Barta's bound for the XY model on an 8-site fragment of the triangular lattice

For 8 spins 1/2, H = Σ (−SᵢˣSⱼˣ − SᵢʸSⱼʸ) over 9 bonds: 1–2, 1–5, 2–3, 2–5, 3–6, 4–7, 4–8, 6–7, 7–8. Bound the lowest energy E with total Sᶻ = 0, and the step from E to the lowest energy with Sᶻ = 1.

Bounds are rounded outwards (lower ones down, upper ones up) unless marked “about”, and the stars' minima are rounded down. Errors and the step's range come from the printed bounds.

Every exchange element is −1/2, though the graph has odd loops, so E ≥ min Hψ/ψ for any ψ > 0 on the 70 configurations with 4 spins down. If a counts antiparallel bonds, ψ = 1 has Hψ/ψ = −0.5a. As a is at most 7 and averages 9×2×4×4/(8×7) = 36/7, −3.5 ≤ E ≤ −2.571.

Take ψ = tᵃ with t = 1.18. Exchanging an antiparallel bond's spins adds −½t^(the change in a) to the diagonal energy. The worst configuration at each a:
a | configurations | down spins of the worst | Hψ/ψ
7 | 10 | {1,2,4,6} | −½(2 + 4t⁻¹ + t⁻²) ≥ −3.055
6 | 24 | {1,3,4,6} | −½(2t + 2 + 2t⁻¹) ≥ −3.028
5 | 18 | {1,5,6,7} | −½(t² + 4t) ≥ −3.057
4 | 6 | {2,3,6,7} | −½(4t) ≥ −2.360
3 | 10 | {1,2,4,5} | −½(t³ + t + 1) ≥ −1.912
1 | 2 | {1,2,3,5} | −½(t²) ≥ −0.697
So E ≥ −3.057. Raising t worsens the row a = 5, and lowering it a = 7. Numerically, those values of a hold 22% and 30% of the true state's weight.

For comparison, a star of d bonds with Sᶻ = m has its lowest level at −Δ/4 − ½√((d+1)²/4 + (Δ² − 1)m²) if |m| ≤ (d − 1)/2, where Δ = 0 is the zz coupling. Its polarized states, at Δd/4, lie higher. H is half the sum of the stars of 2 and 3 bonds around every site, with the minima −½√(1.5² − 1×0.5²) and −4/4, so E ≥ ½(−6×0.708 − 2×1) = −3.124.

The eigenvector certifies −2.89848 ≤ E ≤ −2.89847. Barta's and Rayleigh's bounds, each optimized, with parameters counted after symmetry and errors relative to that upper end:
  tᵃ (1 parameter): −3.055 (5.4%) and −2.833 (2.3%)
  a factor per bond (4 parameters): −3.046 (5.1%) and −2.875 (0.81%)
  + pairs at distance 2 (6 parameters): −2.913 (0.50%) and −2.89836 (0.0038%)
  + all pairs (7 parameters): −2.8996 (0.039%) and −2.89844 (0.0010%)
Rayleigh's best t is about 1.336, and at its unrounded value Barta's bound is about −3.6.

With 3 spins down, such functions give [−2.7621, −2.75607]. So by them alone the step lies between −2.7621 + 2.89844 = 0.13634 and −2.75607 + 2.8996 = 0.14353. That sector's eigenvector certifies [−2.75609, −2.75608], and the two eigenvectors narrow the difference to [0.14238, 0.1424].